The Neumann gap of a polyomino of 17 squares

· · A · · · ·
· · B C D E F
· · G H I J ·
· · K L · · ·
· · M N · · ·
O P Q · · · ·

With ∂ψ/∂n = 0 on the boundary of these 17 unit squares, the continuum −∇² has λ₁ = 0. Bound λ₂. Where does the comparison with a graph lose?

Bounds are rounded outwards (lower ones down, upper ones up). Widths come from the printed bounds.

Let m be the mean of ψ on a square. Over adjacent pairs, Σ(m − m′)² ≤ ∫|∇ψ|², and the variance within the squares is at most ∫|∇ψ|²/π². Adding the variances between and within them gives 1/λ₂ ≤ 1/a + 1/π², where a is the gap of the squares' graph Laplacian.

Dropping CH, DI, EJ, KL and MN leaves a tree. Join every pair of squares by its path. By Cauchy–Schwarz, 17/a is at most the largest total length of the paths through one link.

link | smaller side | sizes | each side's summed distances to it | total length
BG | ABCDEF | 6, 11 | 11, 26 | 6×11 + 11×11 + 6×26 = 343
GK | KMOPQ | 5, 12 | 10, 28 | 5×12 + 12×10 + 5×28 = 320
GH | HIJLN | 5, 12 | 6, 32 | 5×12 + 12×6 + 5×32 = 292
KM | MOPQ | 4, 13 | 6, 40 | 4×13 + 13×6 + 4×40 = 290
BC | CDEF | 4, 13 | 6, 38 | 4×13 + 13×6 + 4×38 = 282
MQ | OPQ | 3, 14 | 3, 53 | 3×14 + 14×3 + 3×53 = 243
CD | DEF | 3, 14 | 3, 51 | 3×14 + 14×3 + 3×51 = 237
PQ | OP | 2, 15 | 1, 67 | 2×15 + 15×1 + 2×67 = 179
DE | EF | 2, 15 | 1, 65 | 2×15 + 15×1 + 2×65 = 175
HI | IJ | 2, 15 | 1, 47 | 2×15 + 15×1 + 2×47 = 139
HL | LN | 2, 15 | 1, 47 | 2×15 + 15×1 + 2×47 = 139
OP | O | 1, 16 | 0, 82 | 16 + 82 = 98
EF | F | 1, 16 | 0, 80 | 16 + 80 = 96
IJ | J | 1, 16 | 0, 62 | 16 + 62 = 78
LN | N | 1, 16 | 0, 62 | 16 + 62 = 78
AB | A | 1, 16 | 0, 47 | 16 + 47 = 63

So a ≥ 17/343 and λ₂ ≥ 0.0493. The full Laplacian has the diagonal (1, 3, 3, 3, 3, 1, 3, 4, 3, 2, 3, 3, 3, 2, 1, 2, 2). With 0.127 taken off it, the pivots are 0.873, 1.73, 2.29, 2.44, 2.46, 0.467, 2.11, 2.52, 1.64, −0.123, 3.58, 4.50, 2.59, 1.28, 0.873, 0.728, 0.0023. Only J's is negative, so a > 0.127 and λ₂ ≥ 0.125. From above, try a bilinear ψ with these corner values:

  ·   ·  −7  −7   ·   ·   ·   ·
  ·   ·  −6  −7  −8 −11 −13 −14
  ·   ·  −4  −5  −7 −10 −13 −14
  ·   ·   0   0  −4 −10 −11   ·
  ·   ·   6   5   5   ·   ·   ·
 24  22  15  11   7   ·   ·   ·
 24  22  18  16   ·   ·   ·   ·

Summed from A to Q, ∫|∇ψ|² = (4 + 30 + 28 + 60 + 40 + 6 + 124 + 154 + 144 + 34 + 184 + 334 + 384 + 136 + 24 + 204 + 154)/6 = 1022/3, ∫ψ² = (1642 + 1104 + 1654 + 2946 + 4990 + 6564 + 244 + 652 + 2232 + 4372 + 364 + 244 + 3270 + 1828 + 19056 + 13440 + 8176)/36 = 36389/18 and ∫ψ = −1/2. Without its mean, ψ gives λ₂ ≤ 0.169. On triangles of diameter h, Crouzeix–Raviart elements with Liu's correction, and conforming linear ones, give these lower and upper bounds:

h | edges | lower | upper | width/upper | time
1 | 115 | 0.139 | 0.168 | 17% | 7 ms
1/2 | 434 | 0.146 | 0.158 | 7.6% | 10 ms
1/4 | 1684 | 0.1498 | 0.1541 | 2.8% | 30 ms
1/8 | 6632 | 0.1510 | 0.1528 | 1.2% | 0.2 s (also bounding λ₃ to λ₆)

Test each step on an accurate normalized trial state, of energy 0.1519 (uncertified). Its Σ(m − m′)² is 0.1286, which is 85% of that energy. Its means carry 98.8% of the norm, and their Rayleigh quotient on the graph is 0.130, against a ≈ 0.127. The largest jumps in m are 0.14 at MQ, 0.14 at KM, 0.12 at HL and 0.11 at GK.